⁴⁷V in the f7/2–p3/2 shell model with a Gaussian force, spin 7/2

⁴⁷V is modelled as three protons and four neutrons outside an inert ⁴⁰Ca core, in the finite basis of the orbits 0f7/2 and 1p3/2 at ε = 0 and 2.1 MeV. They interact only through the force v exp(−r₁₂²/b²), for oscillator orbitals of length b, with v = −36, −24, 12 and 60 MeV in triplet-even, singlet-even, triplet-odd and singlet-odd states. Bound E, the lowest of the 1,141 levels with spin I = 7/2.

Bounds are rounded outwards (lower ones down, upper ones up). Gaps come from the printed numbers.

Diagonal elements of the interaction V, in MeV:
f7/2–f7/2, J = 0…7: −1.21, 0.99, −0.30, −0.07, −0.06, −0.58, 0.05, −2.33
f7/2–p3/2, J = 2…5: 0.71, −0.61, −0.05, −2.30 (T = 0) and −0.73, 0.11, −0.15, 0.43 (T = 1)
p3/2–p3/2, J = 0…3: −1.33, −0.19, −0.18, −2.10
Between J = 0 pairs in f7/2, p3/2, V ≈ [−1.21, −0.49; −0.49, −1.33].

Average over all determinants of protons (f7/2)³, neutrons (f7/2)⁴. Pair counts times means of the unrounded V, isospin 0 then 1, are 6.75·(−1.079) + 14.25·(−0.093) for f7/2–f7/2. With Σε = 0, this centroid, taken without regard to spin, is −8.61.

H is the sum over 21 pairs of V + (ε₁ + ε₂)/6, whose lowest eigenvalues, with their (J, T), are at least −2.329 (7, 0), −2.270 (5, 0), −1.695 (3, 0) and −1.489 (0, 1). So E ≥ 21·(−2.329) ≥ −48.91.

Minimizing ⟨H⟩ over two-body density matrices that obey necessary conditions gives a lower bound. Coupled to good angular momentum, the matrix has 30 entries, with ⟨I²⟩ = 63/4 (which fixes the spin only on average) and ⟨T²⟩ ≥ 3/4. D, Q and G require ⟨O†O⟩ ≥ 0 for O = aa, a†a† and a†a, and T1 and T2 require ⟨O†O + OO†⟩ ≥ 0 for a†a†a† and a†a†a, in blocks labelled by the rank and isospin of O. Where a row's optimum clearly violates a block not yet imposed, one is named.
conditions | blocks, largest size | E ≥ | gap | violated eigenvalue | time
D | 12, 3 | −36.13 | 475% | G(1, 0): −1.5 | 10 ms
DQ | 24, 3 | −36.13 | 475% | G(1, 0): −1.5 | 20 ms
DG | 28, 4 | −18.19 | 100% | T2(7/2, 1/2): −0.17 | 20 ms
DQG | 40, 4 | −18.19 | 100% | T2(7/2, 1/2): −0.17 | 30 ms
+T1 | 58, 12 | −18.19 | 100% | T2(7/2, 1/2): −0.17 | 60 ms
+T2 | 79, 34 | −15.23 | 38% | – | 0.2 s
From above, diagonalization (7,087 states, 0.3 s) gives −13.40. So −15.23 ≤ E ≤ −13.40 MeV, with the lower bound from the +T2 row, whose own certificate isn't printed. Gaps to that upper bound are shares of 4.79 MeV, the trial state's gain below the centroid.

In the trial state, the DQG certificate's squares make up its gap of 4.79 MeV (G 76%, D 24%). Of its 16 G blocks, these matter most. Listed, from unrounded values, are the lowest eigenvalue at the DQ optimum, the MeV lost if the block is dropped, its squares' value in the trial state, and the main transitions in its leading square.
block | eigenvalue | loss | value | transitions
(1, 1) | −0.70 | 3.3 | 1.04 | 55% f7/2→f7/2, 45% p3/2→p3/2
(3, 1) | −0.31 | 0.56 | 1.38 | 55% p3/2→p3/2, 26% f7/2→f7/2, 15% p3/2→f7/2
(5, 0) | −0.89 | 0.25 | 0.49 | 59% p3/2→f7/2, 22% f7/2→f7/2, 19% f7/2→p3/2
(7, 0) | −0.48 | 0.19 | 0.49 | 100% f7/2→f7/2
(2, 1) | −0.10 | 0.081 | 0.12 | 72% p3/2→f7/2, 15% p3/2→p3/2, 13% f7/2→f7/2
(3, 0) | −1.53 | 0.075 | 0.07 | 68% p3/2→f7/2, 21% f7/2→f7/2, 9% f7/2→p3/2

The orbits' occupations (uncertified), and the number of pairs in the fullest J = 0 isotriplet:
optimum | f7/2 | p3/2 | pairs
DQ | 4.55 | 2.45 | 13.50
DQG | 5.90 | 1.10 | 2.58
+T1 | 5.90 | 1.10 | 2.58
+T2 | 6.27 | 0.73 | 1.86
diagonalization | 6.48 | 0.52 | 1.75

The lowest level of each of these spins, with the same H, has these two lower bounds and upper bound:
I | DQG | +T2 | E ≤
1/2 | −18.16 | −15.19 | −11.72
3/2 | −18.17 | −15.21 | −13.29
5/2 | −18.18 | −15.22 | −13.30
7/2 | −18.19 | −15.23 | −13.40
9/2 | −18.20 | −15.23 | −12.96
11/2 | −18.20 | −15.22 | −13.14
13/2 | −18.19 | −15.17 | −12.61
These figures can't order I = 1/2, 3/2, 5/2, 9/2, 11/2 or 13/2 against I = 7/2.